Extinction rate of a population with splitting, hopping and erosion

Each site of an infinite chain is empty (0) or holds a particle (1). Strings of adjacent sites change as follows:
1 → 0 at rate 1
010 → 101 at rate 1
10 → 01 and 01 → 10 at rate 0.25 each
10 → 00 and 01 → 00 at rate 2 each
Bound the gap α above the empty state: the supremum of the rates at which the mean particle number decays exponentially from every finite start.

Bounds are rounded outwards (lower ones down, upper ones up). Percentages come from the printed bounds.

Let [w] count the occurrences of a pattern w, with * for any site, and let a prime denote the expected rate of change. Empty sites can be eliminated, as in [10] = [1] − [11]. Then
[1]′ = −4[1] + 2[11] + [111]
[11]′ = −6.5[11] + 2.5[1*1] + 2[111] − [1*11] − [11*1] + 2[1111]
[1*1]′ = [1] − 1.5[11] − 13[1*1] + 7[111] + 2.5[1**1] + 2[1*11] + 2[11*1] − 2[1111] − [1**11] + [1*111] − [11**1] + [111*1]
[111]′ = −7.5[111] + 1.25[1*11] + 1.25[11*1] + 2[1111] − 2[11*11] + 2[11111]

Lower bounds. These equations need not close. It is enough to find a combination F, at least a multiple of the particle number, with F′ ≤ −γF in every finite configuration; then α ≥ γ.
- F = [1] has F′ = −4[1] + 2[11] + [111]. On the configurations 1, 11, 101, 111, 1001, 1011, 1101, 1111, −F′/F is 4.00, 3.00, 4.00, 2.33, 4.00, 3.33, 3.33, 2.00. In general −F′ − F = 3[01] + [011] ≥ 0, so α ≥ 1.
- F = [1] + [11] has F′ = −4[1] − 4.5[11] + 2.5[1*1] + 3[111] − [1*11] − [11*1] + 2[1111]. On the configurations 1, 11, 101, 111, 1001, 1011, 1101, 1111, −F′/F is 4.00, 4.17, 2.75, 3.10, 4.00, 3.75, 3.75, 2.64. In general −F′ − 1.5F = 0.5[001] + 7.5[011] + [0010] + [0100] ≥ 0, so α ≥ 1.5.
- F = 7[1] − [11] + 3[1*1] + 20[111] = 6.5[1] + 0.5[010] + 3[101] + 22.5[111] has F′ = −25[1] + 16[11] − 41.5[1*1] − 124[111] + 7.5[1**1] + 32[1*11] + 32[11*1] + 32[1111] − 3[1**11] + 3[1*111] − 3[11**1] − 40[11*11] + 3[111*1] + 40[11111]. On the configurations 1, 11, 101, 111, 1001, 1011, 1101, 1111, −F′/F is 3.57, 2.62, 5.38, 4.96, 3.04, 2.65, 2.65, 3.94. In general −F′ − 2.42F = 0.08[11] + 0.56[001] + 0.74[111] + 1.5[0001] + 0.2[0011] + 103.5[0111] + 0.2[1100] + 3[00010] + 3[01000] + 42.3[01010] + 3.7[11011] ≥ 0, so α ≥ 2.42.

Upper bounds. Ending the process once its particles span more than 3 sites only speeds the decay. The shapes 1, 11, 101, 111 then have the generator G = [[−6,0,1,0], [6,−6.5,0.5,0], [10,0.5,−13,0], [0,6,1,−7.5]]. The vector f = (3, 9, 4, 20) has −Gf = (14, 38.5, 17.5, 92) ≤ 4.67f, so α ≤ 4.67. Widths 2, 4, 6, 9, 12 with f optimized give 6.01, 4.02, 3.809, 3.7876, 3.78705 (the last in 3 s).

An F with F′ ≥ −γF likewise gives α ≤ γ. Linear programs over the patterns up to each length, verified in integers, give:
length | α ≥ | α ≤ | seconds
1 | 1.00 | 4.00 | 0.2
2 | 1.50 | 4.00 | 0.2
3 | 2.45 | 3.824 | 0.2
4 | 3.24 | 3.812 | 0.3
5 | 3.727 | 3.7914 | 0.4
6 | 3.7773 | 3.7878 | 0.9
8 | 3.78642 | 3.78704 | 23

So 3.78642 ≤ α ≤ 3.78704, a width of 0.016% of the upper bound. Counts of single sites reach 26% of the upper bound.